The scattering length of the finite-range potential (1 − 3r²)² in the s wave, bounded by its Born series

In the continuum in three dimensions, H = −∇² + g v(r) (ħ = 1, mass ½), with v(r) = (1 − 3r²)² for r < 1 and v = 0 beyond. At zero energy and ℓ = 0 the radial function R approaches 1 − a/r. How tightly do N Born terms confine a at g = −2 and g = 60, and what changes with ℓ = 1?

Bounds are rounded outwards (lower ones down, upper ones up), as is the limit on the eigenvalues x, but coefficients in formulas go to the nearest. Percentages, except shares of μ, come from the printed numbers.

Expand R = Σ(−g)ⁿfₙ from the free solution f₀ = 1. Later orders are bounded and solve −fₙ₊₁″ − 2fₙ₊₁′/r = v fₙ with fₙ₊₁′(1) = −fₙ₊₁(1). Then a = m₀g − m₁g² + m₂g³ − …, with mₙ = fₙ₊₁(1).

v f₀ = 1 − 6r² + 9r⁴
f₁ = 1/2 − r²/6 + 3r⁴/10 − 3r⁶/14
m₀ = 44/105 ≈ 0.4190476
v f₁ = 1/2 − 19r²/6 + 29r⁴/5 − 123r⁶/35 + 279r⁸/70 − 27r¹⁰/14
f₂ = 313/1400 − r²/12 + 19r⁴/120 − 29r⁶/210 + 41r⁸/840 − 279r¹⁰/7700 + 9r¹²/728
m₁ = 928/5005 ≈ 0.1854146
v f₂ = 313/1400 − 748r²/525 + 1402r⁴/525 − 193r⁶/105 + 967r⁸/420 − 3026r¹⁰/1925 + 16743r¹²/25025 − 1431r¹⁴/3575 + 81r¹⁶/728
f₃ = 2500027/25225200 − 313r²/8400 + 187r⁴/2625 − 701r⁶/11025 + 193r⁸/7560 − 967r¹⁰/46200 + 1513r¹²/150150 − 5581r¹⁴/1751750 + 1431r¹⁶/972400 − 9r¹⁸/27664
m₂ ≈ 0.08213702
m₃ ≈ 0.03638774, m₄ ≈ 0.01612027, m₅ ≈ 0.007141504, m₆ ≈ 0.003163785

These are moments of a positive measure μ on the eigenvalues x of the Birman–Schwinger kernel K = √v (−∇²)⁻¹ √v, and a = ∫ g dμ/(1 + gx). Here Tr K = 1/2 = 0.5 and Tr K² = 69/350 ≈ 0.19714, which exceeds each x², so 0 < x < 1/2.2. For g > −2.2, Jensen's inequality for dμ shows that (44g/105)/(1 + 696g/1573) is below a for repulsion and above it for attraction. For x dμ it gives a ≤ 44g/105 − (928g²/5005)/(1 + 0.442991g). For (1 − 2.2x)dμ, whose mean is (m₁ − 2.2m₂)/(m₀ − 2.2m₁) ≈ 0.423253, it gives a ≥ 0.161751g/(1 + 0.423253g) + 0.257297g/(1 + 5g/11). With m₀m₂ − m₁² ≈ 0.000040753, m₀m₃ − m₁m₂ ≈ 0.000018795 and m₁m₃ − m₂² ≈ 3.2807×10⁻⁷, the two-point Gauss rule sharpens the first formula to (44g/105 + 0.00784372g²)/(1 + 0.461185g + 0.00805000g²). Decimals are shown rounded, while these formulas, the Born sums and the bounds use unrounded ones. The tables use such rules for N moments, fixing nodes at the ends of the range as needed (Radau, Lobatto), and gaps are relative to a as found by direct integration.

At g = −2 the sector has no bound state, since 2 < 2.2:
N | Born sum | lower | upper | gap
1 | −0.8381 | −9.22 | −0.83 | 114%
2 | −1.580 | −9.00 | −7.283 | 23%
3 | −2.237 | −7.77 | −7.3428 | 5.8%
4 | −2.819 | −7.367 | −7.345119 | 0.30%
5 | −3.335 | −7.34538 | −7.34514260 | 0.0032%
Direct integration (uncertified) gives −7.34514317, so the four-term sum misses by 62% and the Gauss rule by 0.00033%.

At g = 60 the series diverges, its radius being below m₀/m₁ ≈ 2.260:
N | Born sum | lower | upper | gap
1 | 25.14 | 0.889 | 25.2 | 2620%
2 | −642.3 | 0.912 | 1.534 | 67%
3 | 17100 | 0.913 | 0.941 | 3.0%
4 | −454500 | 0.9259 | 0.940 | 1.5%
5 | 1.208×10⁷ | 0.9259 | 0.92769 | 0.19%
6 | −3.211×10⁸ | 0.927011 | 0.92765 | 0.069%
7 | 8.535×10⁹ | 0.927012 | 0.9270498 | 0.0041%
Direct integration (uncertified) gives 0.9270444, so the upper bound has 92% of the slack at N = 4. The hard sphere's a ≤ 1 beats the upper bound up to N = 2.

With ℓ = 1, R approaches r − a/r², R/r = Σ(−g)ⁿfₙ, f₀ = 1 and −fₙ₊₁″ − 4fₙ₊₁′/r = v fₙ with fₙ₊₁′(1) = −3fₙ₊₁(1):
v f₀ = 1 − 6r² + 9r⁴
f₁ = 1/6 − r²/10 + 3r⁴/14 − r⁶/6
m₀ = 4/35 ≈ 0.1142857
v f₁ = 1/6 − 11r²/10 + 81r⁴/35 − 247r⁶/105 + 41r⁸/14 − 3r¹⁰/2
f₂ = 19/840 − r²/60 + 11r⁴/280 − 3r⁶/70 + 247r⁸/9240 − 41r¹⁰/1820 + r¹²/120
m₁ = 32/2145 ≈ 0.01491841
v f₂ = 19/840 − 16r²/105 + 12r⁴/35 − 3r⁶/7 + 589r⁸/924 − 2846r¹⁰/5005 + 5767r¹²/15015 − 23r¹⁴/91 + 3r¹⁶/40
f₃ = 15049/5045040 − 19r²/8400 + 4r⁴/735 − 2r⁶/315 + 3r⁸/616 − 589r¹⁰/120120 + 1423r¹²/450450 − 5767r¹⁴/3573570 + 23r¹⁶/27664 − r¹⁸/5040
m₂ = 6976/3561075 ≈ 0.001958959
m₃ ≈ 0.0002573361
Now Tr K = 1/6 ≈ 0.16667, so 0 < x < 1/6. For g > −6, 0.106063g/(1 + 0.127735g) + 0.00822313g/(1 + g/6) ≤ a ≤ 4g/35 − (32g²/2145)/(1 + 31174g/237405). At g = −2 that is −0.309581 ≤ a ≤ −0.3094983, around the integrated −0.3095014273, a gap of 0.027% instead of 5.8%. The Gauss rule (4g/35 + 0.00109957g²)/(1 + 0.140157g + 0.00115471g²) gives a ≤ −0.3095014214. Numerically, the largest x is 1/7.612 instead of 1/2.257, and its share of μ 99% instead of 99.9%.